An octomino in the magnetic field B = 2.5

■ · · ·
■ ■ ■ ·
■ ■ ■ ■

These unit squares have the origin at the picture's lower left corner. Bound the lowest eigenvalue λ₁ of the continuum (−i∇ − A)², with curl A = B and hard walls.

Bounds, including that on |A|, are rounded outwards (lower ones down, upper ones up). Percentages come from the printed bounds.

The flux is 2.5×8/2π = 3.18 quanta. Take A = B(−0.1x − 0.6y + 0.8, 0.4x + 0.1y − 0.7).

hull corner | A/B | squared
(0, 0) | (0.8, −0.7) | 1.13
(4, 0) | (0.4, 0.9) | 0.97
(4, 1) | (−0.2, 1) | 1.04
(3, 2) | (−0.7, 0.7) | 0.98
(1, 3) | (−1.1, 0) | 1.21
(0, 3) | (−1, −0.4) | 1.16

So |A| ≤ 1.1B, and by the triangle inequality no √λₙ moves faster than 1.1 per unit of B. If the bound so carried for level n exceeds Ritz value n − 1, Lehmann–Goerisch restores tight lower bounds below n. Each step thus spends at least one level. At B = 0, where Lehmann–Goerisch starts the chain from Liu's bound on a higher level, 3.4238 ≤ λ₁ ≤ 3.4240. Each row carries one bound to the next field, checks it against the Ritz value below it, and encloses λ₁ there.

at the old B | new B | carried bound | Ritz | λ₁
λ₂₄ ≥ 48.99 | 0.06 | (√48.99 − 0.066)² ≥ 48.07 | λ₂₃ ≤ 45.85 | 3.424 to 3.425
λ₂₃ ≥ 45.43 | 0.08 | (√45.43 − 0.022)² ≥ 45.13 | λ₂₂ ≤ 44.52 | 3.424 to 3.425
λ₂₁ ≥ 43.27 | 0.1 | (√43.27 − 0.022)² ≥ 42.98 | λ₂₀ ≤ 41.76 | 3.424 to 3.425
λ₂₀ ≥ 41.41 | 0.12 | (√41.41 − 0.022)² ≥ 41.12 | λ₁₉ ≤ 40.14 | 3.425 to 3.426
λ₁₉ ≥ 39.77 | 0.14 | (√39.77 − 0.022)² ≥ 39.49 | λ₁₈ ≤ 38.68 | 3.425 to 3.426
λ₁₇ ≥ 37.86 | 0.3 | (√37.86 − 0.176)² ≥ 35.72 | λ₁₆ ≤ 35.04 | 3.432 to 3.433
λ₁₆ ≥ 34.75 | 0.46 | (√34.75 − 0.176)² ≥ 32.70 | λ₁₅ ≤ 32.25 | 3.443 to 3.444
λ₁₅ ≥ 32.00 | 0.56 | (√32.00 − 0.11)² ≥ 30.76 | λ₁₄ ≤ 30.28 | 3.452 to 3.453
λ₁₄ ≥ 30.12 | 0.66 | (√30.12 − 0.11)² ≥ 28.92 | λ₁₃ ≤ 28.46 | 3.463 to 3.465
λ₁₃ ≥ 28.26 | 0.86 | (√28.26 − 0.22)² ≥ 25.96 | λ₁₂ ≤ 25.58 | 3.491 to 3.492
λ₁₂ ≥ 25.44 | 0.9 | (√25.44 − 0.044)² ≥ 24.99 | λ₁₁ ≤ 24.69 | 3.498 to 3.499
λ₁₁ ≥ 24.56 | 1.02 | (√24.56 − 0.132)² ≥ 23.26 | λ₁₀ ≤ 22.99 | 3.519 to 3.520
λ₁₀ ≥ 22.84 | 1.16 | (√22.84 − 0.154)² ≥ 21.39 | λ₉ ≤ 21.10 | 3.546 to 3.548
λ₉ ≥ 21.05 | 1.46 | (√21.05 − 0.33)² ≥ 18.13 | λ₈ ≤ 17.95 | 3.618 to 3.619
λ₈ ≥ 17.91 | 1.58 | (√17.91 − 0.132)² ≥ 16.81 | λ₇ ≤ 16.64 | 3.651 to 3.652
λ₇ ≥ 16.60 | 1.86 | (√16.60 − 0.308)² ≥ 14.18 | λ₆ ≤ 14.01 | 3.737 to 3.739
λ₆ ≥ 13.98 | 1.94 | (√13.98 − 0.088)² ≥ 13.32 | λ₅ ≤ 13.20 | 3.764 to 3.766
λ₅ ≥ 13.12 | 2.16 | (√13.12 − 0.242)² ≥ 11.42 | λ₄ ≤ 11.22 | 3.845 to 3.846
λ₄ ≥ 11.17 | 2.4 | (√11.17 − 0.264)² ≥ 9.475 | λ₃ ≤ 9.359 | 3.941 to 3.942
λ₃ ≥ 9.284 | 2.5 | (√9.284 − 0.11)² ≥ 8.625 | λ₂ ≤ 6.169 | 3.98471 to 3.98497

After 20 steps with 946 quintic functions (10 s), 3.98471 ≤ λ₁ ≤ 3.98497, a width of 0.046% of the magnetic shift, which is about 3.98497 − 3.4238 = 0.56117. Also 6.166 ≤ λ₂ ≤ 6.169. The Landau bound λ₁ ≥ B reaches 63% of λ₁, and the diamagnetic bound, which is the field-free 3.4238, reaches 86%. Uncertified, the field-free state has the position covariance C ≈ [0.331, −0.023; −0.023, 0.140], so its shift B² det C/tr C ≈ 0.608 in the best linear gauge is 1.08 times the true one.